A few dressed operators in place of all of T1 and T2: two C–Cl σ bonds and two lone pairs of carbon tetrachloride with its C–Cl5 bond stretched to 2.80 Å

Carbon tetrachloride (CCl₄, SMILES ClC(Cl)(Cl)Cl, with its heavy atoms numbered from the left), with its C–Cl5 bond stretched from 1.77 to 2.80 Å. Bond lengths in Å: C–Cl3 1.77. We keep 8 electrons in 6 localized RHF/6-31G orbitals, and freeze the other 66. Filled in the mean field: 1 = σ(C–Cl3), 2 = σ(C–Cl5), 3 = px(Cl5), 4 = pz(Cl5). Empty: 5 = σ*(C–Cl5), 6 = σ*(C–Cl3).

H = Σ h_pq E_pq + ½ Σ (pq|rs)(E_pq E_rs − δ_qr E_ps), where E_pq = a_p†a_q + b_p†b_q, and a and b annihilate up and down electrons. Our bounds are for this finite model, defined by these rounded integrals, with h_pq = h_qp, (pq|rs) = (qp|rs) = (rs|pq) and all others zero. Repulsion integrals under 3 were replaced by their mean field. All energies are in millihartree.
h11 = −2710, h22 = −2807, h33 = −2903, h44 = −2902, h55 = −2436, h66 = −1931, h12 = −61, h13 = −5, h15 = −58, h16 = −218, h23 = −8, h25 = 233, h26 = 51, h36 = 11, h56 = −117
(11|11) = 612, (11|22) = 270, (11|33) = 164, (11|44) = 164, (11|55) = 363, (11|66) = 533, (22|22) = 401, (22|33) = 366, (22|44) = 366, (22|55) = 363, (22|66) = 263, (33|33) = 524, (33|44) = 466, (33|55) = 277, (33|66) = 162, (44|44) = 524, (44|55) = 277, (44|66) = 161, (55|55) = 415, (55|66) = 355, (66|66) = 507
(12|12) = 13, (15|15) = 22, (16|16) = 141, (23|23) = 18, (24|24) = 18, (25|25) = 132, (26|26) = 13, (34|34) = 29, (35|35) = 10, (45|45) = 10, (56|56) = 23
(11|15) = −9, (11|16) = 42, (11|23) = 4, (11|25) = 116, (11|26) = 35, (11|36) = 4, (11|56) = −14, (22|12) = 18, (22|15) = 17, (22|16) = 56, (22|25) = −18, (22|26) = −11, (22|56) = 16, (33|12) = 6, (33|15) = 11, (33|16) = 17, (33|25) = −114, (33|26) = −23, (33|36) = −7, (33|56) = 21, (44|12) = 6, (44|15) = 11, (44|16) = 17, (44|25) = −114, (44|26) = −23, (44|36) = −6, (44|56) = 21, (55|12) = 16, (55|15) = 6, (55|16) = 94, (55|25) = 73, (55|56) = −4, (66|15) = −6, (66|16) = 38, (66|23) = 3, (66|25) = 112, (66|26) = 30, (66|36) = 4, (66|56) = −15
(12|15) = 14, (12|16) = 19, (12|25) = 10, (12|26) = 6, (12|56) = 12, (15|26) = 9, (15|56) = 19, (16|25) = 48, (16|26) = −5, (16|56) = −5, (23|35) = −13, (24|45) = −13, (25|26) = 18, (25|36) = 3, (25|56) = −13, (26|56) = 9

Can we bound the energy E of the lowest singlet to within 0.2 with a few well-chosen sums of cubic operators? The variational 2-RDM (two-electron reduced density matrix) lower bound, or bootstrap, is a semidefinite program. Its unknowns are the one- and two-body moments (expectation values), and it minimizes ⟨H⟩ under conditions that the true state meets. The moments that it finds, the minimizer, need not be those of any state. They can be taken real, and averaged over spin rotations and the changes of orbitals' signs that leave H unchanged. We start with the sum rules ⟨N⟩ = 8, ⟨E_pq N⟩ = 8⟨E_pq⟩ and ⟨S²⟩ = 0, and with ⟨O†O⟩ ≥ 0 for every O that removes two electrons (the P condition), adds two (Q) or moves one (G). The three-index conditions T1 and T2 are large, so we impose them only on a few chosen operators, such as eigenvectors of their matrices at the current minimizer. Each can give a separate inequality, or a row of a small matrix, which covers their combinations too. At each step we try further conditions, shortlist them by their results, and from that list keep the cheapest that meets the target, or else the cheapest that gains at least two thirds as much as the best.

For orbital 1, say, α1 = a1†a1, β1 = b1†b1, α1′ = 1 − α1, n1 = E11, m1 = 2 − n1, S1 is its spin, and z1 and d1 project on zero and double occupation. A configuration lists the number of electrons in each orbital. The upper bound comes from a trial state, here the lowest singlet eigenvector, at −13617.868. Its main configurations, with their weights rounded down, are 222200 87.9%, 202220 8.8%, 212210 1.1%, 022202 0.81%, 202211 0.53%, 112211 0.35%. Numbers are computed in floating point unless they are called proved. Proved bounds are rounded outwards. Unproved energies and gains can be off by 1 in their last digit, as we round them so that they add up. Working uses the printed numbers, an expectation value given without working uses the unrounded moments, and a 0 may be a small number rounded.

Step 1. P, Q and G give −13619.540, which leaves a gap of 1.672. We show a few of the moments, rounded, in units of 10⁻⁴. We mostly pick ones that differ a lot from the trial state's, or that a test below depends on.
moment | meaning | trial state | minimizer
z1 | σ(C–Cl3) empty | 94 | 108
m1m2 | holes in σ(C–Cl3) times holes in σ(C–Cl5) | 86 | 185
m1n5 | holes in σ(C–Cl3) times electrons in σ*(C–Cl5) | 92 | 202
n5n6 | electrons in σ*(C–Cl5) times electrons in σ*(C–Cl3) | 139 | 254
E61² | a pair from σ(C–Cl3) to σ*(C–Cl3) | −1907 | −1984
E21E65 | electrons from σ(C–Cl3) to σ(C–Cl5) and from σ*(C–Cl5) to σ*(C–Cl3) | −390 | −571
E51E62 | electrons from σ(C–Cl3) to σ*(C–Cl5) and from σ(C–Cl5) to σ*(C–Cl3) | −99 | −377
Against the trial state, the minimizer changes the terms of H that move no electrons by +1.83. Among the others, it saves most on moving two electrons from σ(C–Cl3) and σ(C–Cl5) to σ*(C–Cl5) and σ*(C–Cl3) (−1.80), then a pair from σ(C–Cl3) to σ*(C–Cl3) (−1.10), then a pair from σ(C–Cl3) to σ*(C–Cl5) (−0.66).

Erdahl's T1 condition is ⟨O†O + OO†⟩ ≥ 0 for any sum O of products of three annihilators. The three-body terms cancel. T2 is like T1, but for products of a creator followed by two annihilators.
We count one eigenvector for each spin multiplet, and mark the quartets with a star. T1's lowest eigenvalues are −41, −37, −33, −32, −23, −21, −14. T2's lowest eigenvalues are −71, −67, −63, −62, −57, −56, −51. The lowest eigenvector of T2 begins 0.50 a6†b6a5 − 0.28 a6†a6b5 − 0.28 a5†b5a5 − 0.27 a5†a6b1 − 0.26 b5†b6b1. These terms carry 55% of its weight, and on their own give ⟨O†O + OO†⟩ = 138, so the small terms are what makes it negative.

To find the numbered tests, we scan thousands of simple three-index inequalities at the minimizer, and pick a few that it breaks, favouring short ones with a large estimated gain.

(1) This tests the amplitude for moving two electrons from σ(C–Cl3) and σ*(C–Cl5) to σ(C–Cl5) and σ*(C–Cl3) with the T2 operators u = b1†a1a6, v = b2†a1a5 and w = b6†a2a6, writing (u,v) for ⟨u†v + vu†⟩.
(u,u) = ⟨α1β1′α6 + α1′β1α6′⟩ = ⟨½ m1 − z1 + ⅔ S1·S6⟩ = ½(253) − 108 + ⅔(−20) ≈ 5.2
(v,v) = ⟨α1β2′α5 + α1′β2α5′⟩ = ⟨½ m1 − ¼ m1m2 − ¼ m1n5 + ¼ m2n5 + ⅓ S1·S2 + ⅓ S1·S5 + ⅓ S2·S5⟩ = ½(253) − ¼(185) − ¼(202) + ¼(3924) + ⅓(−21) + ⅓(14) + ⅓(−102) ≈ 974
(w,w) = ⟨α2α6β6′ + α2′α6′β6⟩ = ⟨½ n6 − d6 + ⅔ S2·S6⟩ = ½(304) − 109 + ⅔(16) ≈ 54
(u,v) = ⟨−a6†b2†b1a5⟩ = ⟨−⅓ E21E65 − ⅙ E61E25⟩ = −⅓(−571) − ⅙(421) ≈ 120
(u,w) = ⟨−a1†b6†b1a2⟩ = ⟨⅙ E62m1 − ⅓ E61E12⟩ = ⅙(6) − ⅓(−20) ≈ 7.7
(v,w) = 0
For O = 8u − v − w, (O,O) = 64(5.2) + 974 + 54 − 16(120) − 16(7.7) + 2(0) ≈ −682, which is impossible. The trial state gives 417. Mixing in 682/1099 ≈ 62% of the trial state would repair it, so alone it can close at most that much of the gap.

T2′ extends T2 by letting each of its two squares add its own single annihilators, on any of the same orbitals, to O. Three sets in braces give the orbitals for each of O's three factors. Eigenvectors halfway to the trial state are taken at the mean of its moments and the minimizer's. Hastings's perturbative operators are [T, a_p] for empty p and [T†, a_p] for filled p, where T = ½ Σ (pi|qj) E_pi E_qj/(ε_i + ε_j − ε_p − ε_q), over filled i, j and empty p, q, has the double excitations of first-order perturbation theory, and ε is the diagonal of the Fock matrix.
A condition's cost is its number of Lagrange multipliers: one for an equation or inequality, and r(r + 1)/2 for each spin block with r rows, which makes 2034 for P, Q and G. Its gain is the rise in the bound when we add it and solve again.
To search for good orbitals for a type of condition, we estimate the gains of many choices, solve with up to three of the most promising, and list the best. Other candidates may just take the orbitals of a numbered test. In all we solve with 14 conditions, and list 12.
condition | cost | gain
lowest T1 eigenvector | 1 | 0.332
lowest T2 eigenvector | 1 | 0.242
(1) alone | 1 | 0.254
5 lowest T1 eigenvectors as separate inequalities | 5 | 0.375
5 lowest T2 eigenvectors as separate inequalities | 5 | 0.520
5 lowest T1 eigenvectors as one matrix | 15 | 0.502
5 lowest T1 eigenvectors halfway to the trial state as one matrix | 15 | 0.662
5 lowest T2 eigenvectors as one matrix | 15 | 0.596
10 lowest T2 eigenvectors as one matrix | 46 | 0.669
T2 on {2,5}†{1}{1,2,6} | 65 | 0.184
T2′ on the commutators [H, a_p] | 171 | 0.000
T2′ on the perturbative operators | 171 | 0.013
We keep the 5 lowest T2 eigenvectors as separate inequalities, and the gap falls to 1.152.

Step 2.
moment | meaning | trial state | minimizer
z1 | σ(C–Cl3) empty | 94 | 102
m1n5 | holes in σ(C–Cl3) times electrons in σ*(C–Cl5) | 92 | 116
S5·S6 | spin correlation of σ*(C–Cl5) and σ*(C–Cl3) | −60 | −51
E61E52 | electrons from σ(C–Cl3) to σ*(C–Cl3) and from σ(C–Cl5) to σ*(C–Cl5) | −918 | −1031
E62E21 | electrons from σ(C–Cl5) to σ*(C–Cl3) and from σ(C–Cl3) to σ(C–Cl5) | −49 | −71

T1's lowest eigenvalues are −28, −21, −19, −14, −8.4, −6.6, −2.0. T2's lowest eigenvalues are −43, −38, −35, −33, −28, −28*, −27. The lowest eigenvector of T2 begins 0.30 a2†b6a1 − 0.30 b5†b6b1 − 0.29 a6†b6a5 + 0.23 a1†a2b1 − 0.23 b6†b6b5. These terms carry 37% of its weight, and on their own give ⟨O†O + OO†⟩ = 31.

(2) This tests the amplitude for moving an electron from σ(C–Cl5) to σ*(C–Cl5) with the T2 operators u = b1†a1a6, v = b2†a1a2 and w = b2†a1a5.
(u,u) = ⟨α1β1′α6 + α1′β1α6′⟩ = ⟨½ m1 − z1 + ⅔ S1·S6⟩ = 2
(v,v) = ⟨α1α2β2′ + α1′α2′β2⟩ = ⟨½ m2 − z2 + ⅔ S1·S2⟩ = 64
(w,w) = ⟨α1β2′α5 + α1′β2α5′⟩ = ⟨½ m1 − ¼ m1m2 − ¼ m1n5 + ¼ m2n5 + ⅓ S1·S2 + ⅓ S1·S5 + ⅓ S2·S5⟩ = 1005
(u,v) = ⟨−a6†b2†b1a2⟩ = ⟨⅙ E61m2 − ⅓ E62E21⟩ = −13
(u,w) = ⟨−a6†b2†b1a5⟩ = ⟨−⅓ E21E65 − ⅙ E61E25⟩ = 67
(v,w) = ⟨−a5†a2α1′ + a5†a2β2′⟩ = ⟨½ E52m2 − ⅙ E52m1 − ⅙ E51E12⟩ = −250
For O = 11u − 5v − 2w, (O,O) = 121(2) + 25(64) + 4(1005) − 110(−13) − 44(67) + 20(−250) = −656, which is impossible. The trial state gives 415. So alone it can close at most 656/1071 ≈ 61% of the gap.

We solve with 11 conditions, and list 10.
condition | cost | gain
lowest T1 eigenvector | 1 | 0.167
(2) alone | 1 | 0.070
5 lowest T1 eigenvectors as separate inequalities | 5 | 0.225
5 lowest T2 eigenvectors as separate inequalities | 5 | 0.302
10 lowest T1 eigenvectors as separate inequalities | 10 | 0.253
5 lowest T1 eigenvectors as one matrix | 15 | 0.317
5 lowest T2 eigenvectors as one matrix | 15 | 0.363
10 lowest T2 eigenvectors as one matrix | 39 | 0.483
5 lowest T2 eigenvectors in one matrix with those kept | 55 | 0.562
T2 on {2,5}†{1}{1,5,6} | 65 | 0.042
We keep the 10 lowest T2 eigenvectors as one matrix, and the gap falls to 0.669.

Step 3.
moment | meaning | trial state | minimizer
m3 | holes in px(Cl5) | 2 | 17
n5n6 | electrons in σ*(C–Cl5) times electrons in σ*(C–Cl3) | 139 | 160
S3·S5 | spin correlation of px(Cl5) and σ*(C–Cl5) | 0 | −8
E61² | a pair from σ(C–Cl3) to σ*(C–Cl3) | −1907 | −1935
E62E15 | electrons from σ(C–Cl5) to σ*(C–Cl3) and from σ*(C–Cl5) to σ(C–Cl3) | −1 | −14

T1's lowest eigenvalues are −13, −10, −7.5, −5.7, −5.2, −2.1, −1.6. T2's lowest eigenvalues are −21, −18, −18, −17, −16*, −14, −13. The lowest eigenvector of T2 begins 0.37 a5†a6b1 − 0.37 a1†a5b1 − 0.32 b1†b5b1 − 0.32 a2†a6b1 − 0.29 b2†b6b1. These terms carry 56% of its weight, and on their own give ⟨O†O + OO†⟩ = 1020.

(3) This tests the amplitude for moving two electrons from σ(C–Cl5) and σ*(C–Cl5) to σ(C–Cl3) and σ*(C–Cl3) with the T2 operators u = b1†a1a2, v = b5†a1a6 and w = b2†a2a5.
(u,u) = ⟨α1β1′α2 + α1′β1α2′⟩ = ⟨½ m1 − z1 + ⅔ S1·S2⟩ = ½(230) − 99 + ⅔(−18) = 4
(v,v) = ⟨α1β5′α6 + α1′β5α6′⟩ = ⟨½ n6 + ¼ m1n5 − ¼ m1n6 − ¼ n5n6 + ⅓ S1·S5 + ⅓ S1·S6 + ⅓ S5·S6⟩ = ½(298) + ¼(98) − ¼(424) − ¼(160) + ⅓(9) + ⅓(−20) + ⅓(−61) = 3.5
(w,w) = ⟨α2β2′α5 + α2′β2α5′⟩ = ⟨½ m2 − z2 + ⅔ S2·S5⟩ = ½(2104) − 973 + ⅔(−106) ≈ 8.3
(u,v) = ⟨−a6†b1†b5a2⟩ = ⟨−⅙ E12E65 − ⅓ E62E15⟩ = −⅙(−30) − ⅓(−14) ≈ 9.7
(u,w) = ⟨a5†b1†b2a1⟩ = ⟨−⅙ E52m1 + ⅓ E51E12⟩ = −⅙(8) + ⅓(−15) ≈ −6.3
(v,w) = 0
For O = 2u − 2v + w, (O,O) = 4(4) + 4(3.5) + 8.3 − 8(9.7) + 4(−6.3) − 4(0) = −64.5, which is impossible. The trial state gives 6.3.

We solve with 12 conditions, and list 10.
condition | cost | gain
5 lowest T1 eigenvectors as separate inequalities | 5 | 0.144
5 lowest T2 eigenvectors as separate inequalities | 5 | 0.190
(3) with any coefficients | 6 | 0.107
5 lowest T2 eigenvectors as one matrix | 11 | 0.220
5 lowest T2 eigenvectors halfway to the trial state as one matrix | 11 | 0.253
5 lowest T1 eigenvectors as one matrix | 15 | 0.184
5 lowest T1 eigenvectors halfway to the trial state as one matrix | 15 | 0.212
T2 on {1,5}†{1}{2,6} | 46 | 0.075
10 lowest T1 eigenvectors as one matrix | 55 | 0.295
5 lowest T2 eigenvectors in one matrix with those kept | 159 | 0.337
We keep the 5 lowest T2 eigenvectors halfway to the trial state as one matrix, and the gap falls to 0.416.

Step 4. The unit is now 10⁻⁵.
moment | meaning | trial state | minimizer
m3 | holes in px(Cl5) | 22 | 93
m1n6 | holes in σ(C–Cl3) times electrons in σ*(C–Cl3) | 4136 | 4303
S1·S2 | spin correlation of σ(C–Cl3) and σ(C–Cl5) | −203 | −272
E51E62 | electrons from σ(C–Cl3) to σ*(C–Cl5) and from σ(C–Cl5) to σ*(C–Cl3) | −992 | −2263
E61E12 | electrons from σ(C–Cl3) to σ*(C–Cl3) and from σ(C–Cl5) to σ(C–Cl3) | −108 | −175
Against the trial state, the minimizer changes the terms of H that move no electrons by +0.67. Among the others, it saves most on moving two electrons from σ(C–Cl3) and σ(C–Cl5) to σ*(C–Cl5) and σ*(C–Cl3) (−0.55), then a pair from σ(C–Cl3) to σ*(C–Cl3) (−0.33).

T1's lowest eigenvalues are −83, −79, −69, −38, −24, −14, −8.7. T2's lowest eigenvalues are −145, −132, −116, −109, −97, −95*, −84. The lowest eigenvector of T2 begins 0.28 a1†a2b1 + 0.26 a2†b6a1 + 0.25 a1†a5b1 + 0.24 b1†b2b1 − 0.24 a2†a6b1. These terms carry 32% of its weight, and on their own give ⟨O†O + OO†⟩ = 5816.

(4) This tests the amplitude for moving an electron from σ(C–Cl5) to σ*(C–Cl3) with the T1 operators u = a1a6b6, v = b1a2a6 and w = a2a5b6.
(u,u) = ⟨α1α6β6 + α1′α6′β6′⟩ = ⟨½ m1 + d6 − ½ m1n6⟩ = 6
(v,v) = ⟨β1α2α6 + β1′α2′α6′⟩ = ⟨½ n6 + ¼ m1m2 − ¼ m1n6 − ¼ m2n6 − ⅓ S1·S2 − ⅓ S1·S6 + ⅓ S2·S6⟩ = 299
(w,w) = ⟨α2α5β6 + α2′α5′β6′⟩ = ⟨½ m2 − ¼ m2n5 − ¼ m2n6 + ¼ n5n6 + ⅓ S2·S5 − ⅓ S2·S6 − ⅓ S5·S6⟩ = 438
(u,v) = ⟨a1†b6†b1a2⟩ = ⟨−⅙ E62m1 + ⅓ E61E12⟩ = −75
(u,w) = ⟨a1†a6†a5a2⟩ = ⟨⅙ E12E65 − ⅙ E62E15⟩ = −72
(v,w) = ⟨a5†b6†b1a6⟩ = ⟨⅙ E51n6 + ⅓ E61E56⟩ = −79
For O = 4u + v + w, (O,O) = 16(6) + 299 + 438 + 8(−75) + 8(−72) + 2(−79) = −501, which is impossible. The trial state gives 477. So alone it can close at most 501/978 ≈ 51% of the gap.

condition | cost | gain
lowest T1 eigenvector | 1 | 0.055
lowest T2 eigenvector | 1 | 0.067
(4) alone | 1 | 0.020
5 lowest T1 eigenvectors as separate inequalities | 5 | 0.067
5 lowest T2 eigenvectors as separate inequalities | 5 | 0.074
10 lowest T1 eigenvectors as separate inequalities | 10 | 0.070
5 lowest T1 eigenvectors as one matrix | 15 | 0.090
5 lowest T2 eigenvectors as one matrix | 15 | 0.089
T1 on {6}{5,6}{1,2,6} | 31 | 0.039
5 lowest T2 eigenvectors in one matrix with those kept | 259 | 0.194
We keep the 5 lowest T2 eigenvectors in one matrix with those kept, and the gap falls to 0.222.

Step 5.
moment | meaning | trial state | minimizer
m3 | holes in px(Cl5) | 22 | 148
m1m2 | holes in σ(C–Cl3) times holes in σ(C–Cl5) | 855 | 632
m1n6 | holes in σ(C–Cl3) times electrons in σ*(C–Cl3) | 4136 | 4194
S3·S5 | spin correlation of px(Cl5) and σ*(C–Cl5) | 0 | −55
E52 | an electron from σ(C–Cl5) to σ*(C–Cl5) | 9793 | 9832

T1's lowest eigenvalues are −42, −34, −26, −16, −8.0, −4.6, −3.2. T2's lowest eigenvalues are −74, −53, −51*, −50, −48, −47, −42. The lowest eigenvector of T2 begins 0.48 a2†a5b2 − 0.27 a2†b5a2 + 0.21 a5†b5a5 + 0.21 b2†b5b2 − 0.20 a2†b5a5. These terms carry 43% of its weight, and on their own give ⟨O†O + OO†⟩ = 2265.

(5) This tests the amplitude for moving a pair from σ*(C–Cl5) to σ*(C–Cl3) with the T1 operators u = a1a6b6, v = a1b2a6 and w = a1a5b5.
(u,u) = ⟨α1α6β6 + α1′α6′β6′⟩ = ⟨½ m1 + d6 − ½ m1n6⟩ = 29
(v,v) = ⟨α1β2α6 + α1′β2′α6′⟩ = ⟨½ n6 + ¼ m1m2 − ¼ m1n6 − ¼ m2n6 − ⅓ S1·S2 + ⅓ S1·S6 − ⅓ S2·S6⟩ = 92
(w,w) = ⟨α1α5β5 + α1′α5′β5′⟩ = ⟨½ m1 + d5 − ½ m1n5⟩ = 9866
(u,v) = ⟨b6†b2α1′ − b6†b2α6⟩ = ⟨−½ E62n6 + ⅓ E62m1 − ⅙ E61E12⟩ = 44
(u,w) = ⟨a6†b6†b5a5⟩ = ⟨½ E65²⟩ = 530
(v,w) = ⟨−a5†b5†b2a6⟩ = ⟨−½ E52E56⟩ = 265
For O = 20u − 6v − w, (O,O) = 400(29) + 36(92) + 9866 − 240(44) − 40(530) + 12(265) = −3802, which is impossible. The trial state gives 5409. So alone it can close at most 3802/9211 ≈ 41% of the gap.

We solve with 11 conditions, and list 10.
condition | cost | gain
lowest T1 eigenvector | 1 | 0.006
(5) alone | 1 | 0.003
5 lowest T1 eigenvectors as separate inequalities | 5 | 0.014
5 lowest T2 eigenvectors as separate inequalities | 5 | 0.017
7 lowest T1 eigenvectors as separate inequalities | 7 | 0.015
5 lowest T2 eigenvectors as one matrix | 11 | 0.021
5 lowest T1 eigenvectors as one matrix | 15 | 0.042
10 lowest T2 eigenvectors as one matrix | 39 | 0.044
T1 on {6}{1,2,5}{1,5,6} | 72 | 0.019
5 lowest T2 eigenvectors in one matrix with those kept | 361 | 0.049
We keep the 5 lowest T1 eigenvectors as one matrix, and the gap falls to 0.180.

These five additions cost 329, and meet the target. Leaving out each addition in turn would lose 0.000, 0.000, 0.000, 0.170 and 0.042. So step 2's addition, the costliest that the target can spare, could now be dropped, which would save 39 and leave a gap of 0.180. For comparison, P, Q and G would leave 0.187 with all of T1 at a cost of 2695, or 0.007 with all of T2′ at a cost of 30201.

For the conditions that we kept, the Lagrange multipliers write H as a constant plus terms with nonnegative expectation values (a sum-of-squares certificate, too long to print). Rounding them and the trial state, checking in exact arithmetic and rounding the result outwards proves −13618.049 ≤ E ≤ −13617.868.
Evaluating the certificate in the trial state shows where the remaining gap is, rounded so as to add up: 0.004 in P, 0.021 in Q, 0.088 in G, 0.058 in step 4's addition and 0.009 in step 5's addition. The other conditions have under 0.001 each.